Metropolis dynamics of an Ising chain with a three-spin coupling

Each site of an infinite chain has a spin + or −. A configuration's weight has a factor 3/2 for each triple of consecutive spins whose product is + and 1/2 for each pair of equal neighbours. Each site flips at the rate min(1, new weight/old weight). Bound the generator's gap Δ in equilibrium.

All bounds are rounded outwards (lower ones down, upper ones up), and the certificate's g − Σa is rounded down. The percentage width comes from the printed bounds, as does the percentage after “at least”, which is rounded down.

Minus the generator is H = Σhᵢ, where hᵢ flips site i (the dot), and is a projector times the sum g of its two rates:
context | + → − | − → + | g
++·++ | 1 | 27/32 | 59/32
++·+− −+·++ | 1 | 3/8 | 11/8
++·−+ +−·++ −+·−− −−·+− | 1 | 2/3 | 5/3
++·−− −−·++ | 2/3 | 1 | 5/3
+−·+− −+·−+ | 1 | 8/27 | 35/27
+−·−+ | 3/8 | 1 | 11/8
+−·−− −−·−+ | 1/6 | 1 | 7/6
−+·+− | 1 | 1/6 | 7/6
−−·−− | 2/27 | 1 | 29/27

Path coupling gives Δ ≥ κ if a one-site difference between two copies always heals faster, by κ, than it spreads. It spreads to a neighbour at the difference of that neighbour's two flip rates. The worst contexts, one for each net rate:
context | healing rate | spreading rates at offsets −2,−1,1,2 | net
+++−·−−+− | 7/6 | 1/3, 5/8, 19/27, 10/27 | −187/216
++−−·−−++ | 29/27 | 1/3, 19/27, 19/27, 1/3 | −1
++−+·+−++ | 7/6 | 15/32, 5/8, 5/8, 15/32 | −49/48
++−−·−−+− | 29/27 | 1/3, 19/27, 19/27, 10/27 | −28/27
−+−−·−−+− | 29/27 | 10/27, 19/27, 19/27, 10/27 | −29/27
So it fails.

On 2 free sites (in parentheses) between fixed ones, the slowest blocks of H are
++(++,+−,−+,−−)−− (and 3 more with this spectrum): [[40,−16,−24,0], [−24,40,0,−16], [−9,0,13,−4], [0,−24,−24,48]]/24, characteristic polynomial x(216x³ − 1269x² + 2259x − 1204), eigenvalues 0, 0.995, 1.85, 3.03
+−(++,+−,−+,−−)−+: [[108,−54,−54,0], [−16,25,0,−9], [−16,0,25,−9], [0,−54,−54,108]]/54, eigenvalues 0, 25/54, 2, 133/54
+−(++,+−,−+,−−)−− (and 1 more with this spectrum): [[108,−54,−54,0], [−36,45,0,−9], [−16,0,20,−4], [0,−54,−54,108]]/54, characteristic polynomial x(x − 2)(162x² − 519x + 245), eigenvalues 0, 0.575, 2, 2.63
−+(++,+−,−+,−−)−− (and 1 more with this spectrum): [[10,−4,−6,0], [−6,12,0,−6], [−1,0,2,−1], [0,−4,−6,10]]/6, characteristic polynomial x(3x − 5)(9x² − 36x + 26), eigenvalues 0, (6 − √10)/3, 5/3, (6 + √10)/3
−−(++,+−,−+,−−)−−: [[54,−27,−27,0], [−18,20,0,−2], [−18,0,20,−2], [0,−27,−27,54]]/27, eigenvalues 0, 20/27, 2, 74/27

On 3 free sites, the slowest blocks of H are
+−(+++,++−,+−+,+−−,−++,−+−,−−+,−−−)+− (and 1 more with this spectrum): [[648,−216,−216,0,−216,0,0,0], [−81,513,0,−216,0,−216,0,0], [−81,0,378,−216,0,0,−81,0], [0,−64,−64,164,0,0,0,−36], [−144,0,0,0,504,−216,−144,0], [0,−64,0,0,−36,136,0,−36], [0,0,−216,0,−216,0,648,−216], [0,0,0,−216,0,−216,−144,576]]/216, eigenvalues 0, 0.525, 1.25, 2.02, 2.12, …
+−(+++,++−,+−+,+−−,−++,−+−,−−+,−−−)−+: [[648,−216,−216,0,−216,0,0,0], [−144,576,0,−216,0,−216,0,0], [−36,0,198,−81,0,0,−81,0], [0,−144,−216,396,0,0,0,−36], [−144,0,0,0,576,−216,−216,0], [0,−64,0,0,−64,144,0,−16], [0,0,−216,0,−144,0,396,−36], [0,0,0,−216,0,−216,−216,648]]/216, eigenvalues 0, 0.499, 4/3, 1.82, 2.20, …

A short certificate, checked exactly, is M = 0.5{h₁,h₂} + 0.5{h₂,h₃} + {h₁,h₃} + ΣᵢΣ_P aᵢ(P) g(P) Pᵢ ≥ 0, where h = Σg(P) P, with one projector P for each context:
context | g | a₁, a₂, a₃ | g − Σa
++·++ | 59/32 | 0.5, 0.35, 0.53 | 0.46375
++·+− | 11/8 | 0.15, 0.45, 0.31 | 0.465
++·−+ | 5/3 | −0.09, −0.05, 1.34 | 0.466
++·−− | 5/3 | 0.4, −0.1, 0.9 | 0.466
+−·++ | 5/3 | 1.35, −0.05, −0.1 | 0.466
+−·+− | 35/27 | 0.45, 0.44, −0.06 | 0.466
+−·−+ | 11/8 | 0.17, 0.55, 0.19 | 0.465
+−·−− | 7/6 | 0.12, 0.6, −0.02 | 0.466
−+·++ | 11/8 | 0.3, 0.45, 0.16 | 0.465
−+·+− | 7/6 | 0.03, 0.65, 0.02 | 0.466
−+·−+ | 35/27 | −0.06, 0.44, 0.45 | 0.466
−+·−− | 5/3 | 0.22, 0.38, 0.6 | 0.466
−−·++ | 5/3 | 0.95, −0.08, 0.33 | 0.466
−−·+− | 5/3 | 0.6, 0.38, 0.22 | 0.466
−−·−+ | 7/6 | −0.04, 0.61, 0.13 | 0.466
−−·−− | 29/27 | −0.15, 0.9, −0.14 | 0.464
The anticommutators have total weight 1 at each distance up to 2, as in H², and farther terms commute and have products ≥ 0. So the translates of M add up to at most H² − 0.46375H, and Δ ≥ 0.46375.

The transfer matrix on ++, +−, −+, −− is [[3,4,0,0], [0,0,4,3], [2,6,0,0], [0,0,6,2]]/4. From 64x⁴ − 80x³ − 72x² − 20x + 25 = 0 its top eigenvalue is 1.879, with left vector (1, 2.335, 2.257, 1.270) and right (1, 1.129, 1.167, 1.270). Unrounded, these give P(+++) = 0.0507, P(++−) = 0.0762, P(+−+) = 0.1840, P(+−−) = 0.1502, P(−++) = 0.0762, P(−+−) = 0.2580, P(−−+) = 0.1502, P(−−−) = 0.0545.

Upper bounds. A test function Σₓe^(ikx)uₓ gives Δ ≤ f/S, its Dirichlet form over its variance, per site. Below, [w] is 1 where the string w occurs and 0 elsewhere. For u = spin at k = π, f sums probability × rate × |change|² over one direction of each move that contributes: ++(−→+)++ 0.0095690 × 27/32 × 4; ++(−→+)+− 0.032396 × 3/8 × 4; ++(−→+)−+ 0.025132 × 2/3 × 4; ++(−→+)−− 0.0091157 × 1 × 4; −+(−→+)++ 0.032396 × 3/8 × 4; −+(−→+)+− 0.10968 × 1/6 × 4; −+(−→+)−+ 0.085085 × 8/27 × 4; −+(−→+)−− 0.030861 × 2/3 × 4; −(−→+)− 0.054477 × 1 × 4; +−(−→+)++ 0.025132 × 2/3 × 4; +−(−→+)+− 0.085085 × 8/27 × 4; −−(−→+)++ 0.0091157 × 1 × 4; −−(−→+)+− 0.030861 × 2/3 × 4. S is the Fourier sum of the covariances at all distances, and both come from unrounded values. The best few distinct bounds from each length of string, with k the best multiple of π/2 or π/3 for each u:
u | mean | covariance at distance 0, 1, … | k | S | f | Δ ≤
spin | −0.0778 | 0.994, −0.343, 0.0883 | π | 1.795 | 0.9937 | 0.554
[+−] | 0.334 | 0.223, −0.112, 0.0304 | π | 0.497 | 0.392 | 0.789
[−−] | 0.205 | 0.163, 0.0126, −0.0274 | 2π/3 | 0.2104 | 0.1978 | 0.941
[+−+] | 0.184 | 0.150, −0.0339, 0.0444 | π | 0.35388 | 0.27321 | 0.773
[−+−] | 0.258 | 0.191, −0.0666, 0.0431 | π | 0.4017 | 0.2435 | 0.607
[+−+−] | 0.142 | 0.122, −0.0202, 0.0402, −0.0202 | π | 0.2922 | 0.2625 | 0.899
Optimizing u on 3, 4, 5, 7, 9 sites (4, 8, 16, 64, 256 parameters, 0.5 s) gives Δ ≤ 0.5321, 0.5314, 0.53062, 0.53056, 0.53056 at k = 43π/48.

Lower bounds. Let εₘ be the least nonzero level of m consecutive terms with the worst fixed boundary. Terms more than 2 apart commute, so their products are ≥ 0, and ‖h‖ ≤ 59/32. Squaring the block and adding its translates, as Knabe did, then gives Δ ≥ (mεₘ − 2² × 59/32)/(m − 2), which no length below makes positive. More flexibly, a semidefinite program makes Σᵢⱼhᵢhⱼ/(m − |i − j|) − γΣhᵢ/m + Y⊗1 − 1⊗Y ≥ 0 on the block, where Y acts on the excited states of m − 1 terms, within each class of strings that they connect. Over all translates Y cancels and only distant products are missing, so H² ≥ γH and Δ ≥ γ.
m | largest matrix | εₘ ≥ | that boundary | unknowns in Y | γ | seconds
3 | 8 | 0.4990 | +−…−+ | 96 | 0.506 | 0.09
4 | 16 | 0.4957 | +−…−+ | 448 | 0.5259 | 0.2
5 | 32 | 0.5005 | +−…−+ | 1920 | 0.52974 | 2
6 | 64 | 0.5089 | +−…−+ | – | not run | 0.05
7 | 128 | 0.5117 | +−…−+ | – | not run | 0.1
8 | 256 | 0.5146 | +−…−+ | – | not run | 0.6

What mattered at m = 5. Each version of that inequality is limited by a worst block state (uncertified), whose products at distance 0, 1, … add up to about the best γ, in units of its energy. With Y = 0 it has 14.1, 23.5, 24.8, 23.5, 14.1% of its energy on successive terms, whereas Y forces equal shares.
version | % of its energy in the leading contexts | products by distance | γ
Y = 0 | +−·+−: 15, −+·−+: 15, −+·+−: 11, −+·−−: 11, the rest: 48 | 1.384, −1.021, −0.106, 0.001, 0.0004 | 0.257
no products beyond distance 2 | +−·+−: 13, −+·−+: 13, −+·+−: 12, −+·−−: 9, the rest: 53 | 1.389, −0.781, −0.085 | 0.5232
full | −+·+−: 13, +−·+−: 12, −+·−+: 12, −+·−−: 10, the rest: 53 | 1.397, −0.789, −0.080, 0.001, 0.001 | 0.52974

So 0.52974 ≤ Δ ≤ 0.53056, a width of 0.15% of the upper bound. The level ε₈ ≤ 0.5147, with 15, 22, 11, 2, 2, 11, 22, 15% of its energy on successive terms, lies at least 2.8% below Δ: the ends put it inside the bulk gap.